A sum of squares for spinless fermions on an open ladder of three rungs

The c are fermion operators, and n = c†c. There are N particles. Enclose the lowest eigenvalue E₀ of
  (a) H = 3n₁n₂ + 3n₁n₃ + 3n₂n₄ + 3n₃n₄ + 3n₃n₅ + 3n₄n₆ + 3n₅n₆ − (2c†₁c₂ + 2c†₁c₃ + 2c†₂c₄ + 2c†₃c₄ + 2c†₃c₅ + 2c†₄c₆ + 2c†₅c₆ + h.c.); N = 4
  (b) H = −n₁n₂ − n₁n₃ − n₂n₄ − 2n₃n₄ − n₃n₅ − n₄n₆ − n₅n₆ − (c†₁c₂ + c†₁c₃ + c†₂c₄ + c†₃c₄ + c†₃c₅ + c†₄c₆ + c†₅c₆ + h.c.); N = 2

Bounds are rounded outwards (lower ones down, upper ones up). Unless stated otherwise, percentages come from the rounded numbers as printed.

(a) The aim is to write the energy as a constant plus squares A†A, whose means cannot be negative. H is unchanged by complex conjugation and the site permutations (1 5)(2 6) and (1 2)(3 4)(5 6). Average the ground state over the group that these generate, and write ≃ between operators that then have equal means. Then H ≃ −8c†₁c₂ − 16c†₁c₃ − 4c†₃c₄ + 6n₁n₂ + 12n₁n₃ + 3n₃n₄. Take
  A₁ = 5c₁ − 6c₂ − 6c₃ + 5c₄ − 2c₆ + 4n₃c₄
    A₁†A₁ = 25n₁ + 36n₂ + 36n₃ + 25n₄ + 4n₆ + 56n₃n₄ − (30c†₁c₂ + 30c†₁c₃ − 25c†₁c₄ + 10c†₁c₆ − 36c†₂c₃ + 30c†₂c₄ − 12c†₂c₆ + 30c†₃c₄ − 12c†₃c₆ + 10c†₄c₆ − 20n₃c†₁c₄ + 24n₃c†₂c₄ + 8n₃c†₄c₆ + h.c.) ≃ 65n₁ + 61n₃ − 60c†₁c₂ − 140c†₁c₃ + 146c†₁c₄ + 24c†₁c₅ − 20c†₁c₆ − 60c†₃c₄ + 56n₃n₄ + 40n₃c†₁c₄ − 64n₄c†₁c₃
  A₂ = c†₁ − 5c†₃ − 6c†₄ − 9c†₅ − 10c†₆
    A₂†A₂ = 243 − n₁ − 25n₃ − 36n₄ − 81n₅ − 100n₆ + (5c†₁c₃ + 6c†₁c₄ + 9c†₁c₅ + 10c†₁c₆ − 30c†₃c₄ − 45c†₃c₅ − 50c†₃c₆ − 54c†₄c₅ − 60c†₄c₆ − 90c†₅c₆ + h.c.) ≃ 243 − 182n₁ − 61n₃ − 180c†₁c₂ − 200c†₁c₃ − 196c†₁c₄ + 18c†₁c₅ + 20c†₁c₆ − 60c†₃c₄
  A₃ = 5c†₁ + 7c†₃ + 5c†₅ − 3n₄c†₃
    A₃†A₃ = 99 − 25n₁ − 49n₃ − 33n₄ − 25n₅ + 33n₃n₄ − (35c†₁c₃ + 25c†₁c₅ + 35c†₃c₅ − 15n₄c†₁c₃ − 15n₄c†₃c₅ + h.c.) ≃ 99 − 50n₁ − 82n₃ − 140c†₁c₃ − 50c†₁c₅ + 33n₃n₄ + 60n₄c†₁c₃
  A₄ = c†₅c†₆ (a Q condition, as squares of pairs c†c† are called)
    A₄†A₄ = 1 − n₅ − n₆ + n₅n₆ ≃ 1 − 2n₁ + n₁n₂
  A₅ = 19c†₂c†₄ − c†₃c†₄ (a Q condition)
    A₅†A₅ = 362 − 361n₂ − n₃ − 362n₄ + 361n₂n₄ + n₃n₄ + (19c†₂c₃ − 19n₄c†₂c₃ + h.c.) ≃ 362 − 361n₁ − 363n₃ + 38c†₁c₄ + 361n₁n₃ + n₃n₄ − 38n₃c†₁c₄
  (Σn − 4) ≃ −4 + 4n₁ + 2n₃, whose mean is 0
Let W = A₁†A₁ + A₂†A₂ + A₃†A₃ + 180A₄†A₄ + A₅†A₅ + 222(Σn − 4), and compare it with the energy term by term:
operator | coefficient in W | in 30H
c†₁c₂ | −60 − 180 = −240 | −240
c†₁c₃ | −140 − 200 − 140 = −480 | −480
c†₃c₄ | −60 − 60 = −120 | −120
n₁n₂ | 180 | 180
n₁n₃ | 361 | 360
n₃n₄ | 56 + 33 + 1 = 90 | 90
n₁ | 65 − 182 − 50 + 180·(−2) − 361 + 222·4 = 0 | 0
c†₁c₄ | 146 − 196 + 38 = −12 | 0
c†₁c₆ | −20 + 20 = 0 | 0
n₃c†₁c₄ | 40 − 38 = 2 | 0
c†₁c₅ | 24 + 18 − 50 = −8 | 0
n₄c†₁c₃ | −64 + 60 = −4 | 0
n₃ | 61 − 61 − 82 − 363 + 222·2 = −1 | 0
1 | 243 + 99 + 180 + 362 + 222·(−4) = −4 | 0
So 30H ≃ W + 4 + n₃ + 12c†₁c₄ + 8c†₁c₅ − n₁n₃ − 2n₃c†₁c₄ + 4n₄c†₁c₃. As ⟨W⟩ ≥ 0 and products of n's have means in [0, 1] and the other terms in [−½, ½], E₀ ≥ (4 − 6 − 4 − 1 − 1 − 2)/30 = −1/3 ≥ −0.3334.

For an upper bound, take the state (unnormalized; a ket lists its sites' occupations, and its own creation operators stand in the order of those sites):
  |111100⟩ + 4|111001⟩ − 4|110110⟩ + 6|110011⟩ − 2|101101⟩ + 4|100111⟩ + 2|011110⟩ − 4|011011⟩ + |001111⟩ on sites 1, 2, 3, 4, 5 and 6, with ⟨c†₁c₂⟩ = ⟨c†₃c₄⟩ = ⟨c†₅c₆⟩ = 0, ⟨c†₁c₃⟩ = ⟨c†₂c₄⟩ = ⟨c†₃c₅⟩ = ⟨c†₄c₆⟩ = 18/55, ⟨n₁n₂⟩ = ⟨n₅n₆⟩ = 69/110, ⟨n₁n₃⟩ = ⟨n₂n₄⟩ = ⟨n₃n₅⟩ = ⟨n₄n₆⟩ = 21/110, ⟨n₃n₄⟩ = 1/11
This gives −16·(18/55) = −288/55 from the hopping and 6·(69/110) + 12·(21/110) + 3·(1/11) = 348/55 from the interaction. So ⟨H⟩ = 12/11 ≤ 1.0910.

Hence −0.3334 ≤ E₀ ≤ 1.0910, a gap of 27% of the energy that the trial state gains by hopping (5.236). Numerically (uncertified) E₀ ≈ 1.0396, so the lower bound has 96% of the slack. Of the unrounded lower bound's slack in the ground state, in shares rounded to add up, the squares in turn hold 54%, 4%, 1%, 8%, 1%, and the leftover terms 32%.

(b) Average as before. Then H ≃ −4c†₁c₂ − 8c†₁c₃ − 2c†₃c₄ − 2n₁n₂ − 4n₁n₃ − 2n₃n₄. Take
  A₁ = 10c₁ − 10c₂ − 4c₃ + 5c₄ − 3c₅ + 3n₃c₅
    A₁†A₁ = 100n₁ + 100n₂ + 16n₃ + 25n₄ + 9n₅ − 9n₃n₅ − (100c†₁c₂ + 40c†₁c₃ − 50c†₁c₄ + 30c†₁c₅ − 40c†₂c₃ + 50c†₂c₄ − 30c†₂c₅ + 20c†₃c₄ − 12c†₃c₅ + 15c†₄c₅ − 30n₃c†₁c₅ + 30n₃c†₂c₅ − 15n₃c†₄c₅ + h.c.) ≃ 209n₁ + 41n₃ − 200c†₁c₂ − 156c†₁c₃ + 150c†₁c₄ − 60c†₁c₅ + 60c†₁c₆ − 40c†₃c₄ − 9n₁n₃ + 30n₃c†₁c₄ + 60n₃c†₁c₅ − 60n₃c†₁c₆
  A₂ = 3c†₂ + 3c†₃ + 2c†₅ + 2c†₆ + 4n₃c†₄ − 3n₄c†₂ + 2n₄c†₃
    A₂†A₂ = 26 − 9n₂ + 7n₃ + 7n₄ − 4n₅ − 4n₆ + 9n₂n₄ − 32n₃n₄ − (9c†₂c₃ + 6c†₂c₅ + 6c†₂c₆ + 20c†₃c₄ + 6c†₃c₅ + 6c†₃c₆ + 4c†₅c₆ + 8n₃c†₄c₅ + 8n₃c†₄c₆ − 9n₄c†₂c₃ − 6n₄c†₂c₅ − 6n₄c†₂c₆ + 4n₄c†₃c₅ + 4n₄c†₃c₆ + h.c.) ≃ 26 − 17n₁ + 14n₃ − 8c†₁c₂ − 12c†₁c₃ − 30c†₁c₄ − 12c†₁c₅ − 12c†₁c₆ − 40c†₃c₄ + 9n₁n₃ − 32n₃n₄ − 6n₃c†₁c₄ + 12n₃c†₁c₅ + 12n₃c†₁c₆ − 24n₄c†₁c₃
  A₃ = 3n₁c†₃ + 2n₃c†₁
    A₃†A₃ = 9n₁ + 4n₃ − 13n₁n₃ − (6c†₁c₃ + h.c.) ≃ 9n₁ + 4n₃ − 12c†₁c₃ − 13n₁n₃
  A₄ = n₁ − c†₁c₂ − n₁n₂
    A₄†A₄ = n₁ + n₂ − 2n₁n₂ − (c†₁c₂ + h.c.) ≃ 2n₁ − 2c†₁c₂ − 2n₁n₂
  A₅ = 3n₃ − n₄ − 2c†₃c₁ − 2c†₃c₅ (a G condition, as squares of one-body operators are called)
    A₅†A₅ = 4n₁ + 9n₃ + n₄ + 4n₅ − 4n₁n₃ − 6n₃n₄ − 4n₃n₅ − (6c†₁c₃ − 4c†₁c₅ + 6c†₃c₅ + 4n₃c†₁c₅ − 2n₄c†₁c₃ − 2n₄c†₃c₅ + h.c.) ≃ 8n₁ + 10n₃ − 24c†₁c₃ + 8c†₁c₅ − 8n₁n₃ − 6n₃n₄ − 8n₃c†₁c₅ + 8n₄c†₁c₃
  (Σn − 2) ≃ −2 + 4n₁ + 2n₃, whose mean is 0
Let W = A₁†A₁ + 5A₂†A₂ + 32A₃†A₃ + 120A₄†A₄ + 15A₅†A₅ − 193(Σn − 2):
operator | in W | in 120H
c†₁c₂ | −200 + 5·(−8) + 120·(−2) = −480 | −480
c†₁c₃ | −156 + 5·(−12) + 32·(−12) + 15·(−24) = −960 | −960
c†₃c₄ | −40 + 5·(−40) = −240 | −240
n₁n₂ | 120·(−2) = −240 | −240
n₁n₃ | −9 + 5·9 + 32·(−13) + 15·(−8) = −500 | −480
n₃n₄ | 5·(−32) + 15·(−6) = −250 | −240
n₁ | 209 + 5·(−17) + 32·9 + 120·2 + 15·8 − 193·4 = 0 | 0
c†₁c₄ | 150 + 5·(−30) = 0 | 0
c†₁c₅ | −60 + 5·(−12) + 15·8 = 0 | 0
n₃c†₁c₅ | 60 + 5·12 + 15·(−8) = 0 | 0
c†₁c₆ | 60 + 5·(−12) = 0 | 0
n₃c†₁c₆ | −60 + 5·12 = 0 | 0
n₃ | 41 + 5·14 + 32·4 + 15·10 − 193·2 = 3 | 0
n₃c†₁c₄ | 30 + 5·(−6) = 0 | 0
n₄c†₁c₃ | 5·(−24) + 15·8 = 0 | 0
1 | 5·26 − 193·(−2) = 516 | 0
So 120H ≃ W − 516 − 3n₃ + 20n₁n₃ + 10n₃n₄. Thus E₀ ≥ (−516 − 3)/120 = −4.325.

For an upper bound, take the state:
  5|101000⟩ + 4|100100⟩ + 5|100010⟩ + 5|100001⟩ + 4|011000⟩ + 5|010100⟩ + 5|010010⟩ + 5|010001⟩ + 5|001010⟩ + 4|001001⟩ + 4|000110⟩ + 5|000101⟩ on sites 1, 2, 3, 4, 5 and 6, with ⟨c†₁c₂⟩ = ⟨c†₅c₆⟩ = 15/44, ⟨c†₁c₃⟩ = ⟨c†₂c₄⟩ = ⟨c†₃c₅⟩ = ⟨c†₄c₆⟩ = 15/88, ⟨c†₃c₄⟩ = 10/33, ⟨n₁n₂⟩ = ⟨n₃n₄⟩ = ⟨n₅n₆⟩ = 0, ⟨n₁n₃⟩ = ⟨n₂n₄⟩ = ⟨n₃n₅⟩ = ⟨n₄n₆⟩ = 25/264
This gives −4·(15/44) − 8·(15/88) − 2·(10/33) = −10/3 from the hopping and −4·(25/264) = −25/66 from the interaction. So ⟨H⟩ = −245/66 ≤ −3.7121.

Hence −4.325 ≤ E₀ ≤ −3.7121, a gap of 18% of the energy that the trial state gains by hopping (3.333). Numerically E₀ ≈ −3.7165, so the lower bound has over 99% of the slack. The squares hold 2%, 34%, 49%, 1%, 9%, and the leftover terms 5%.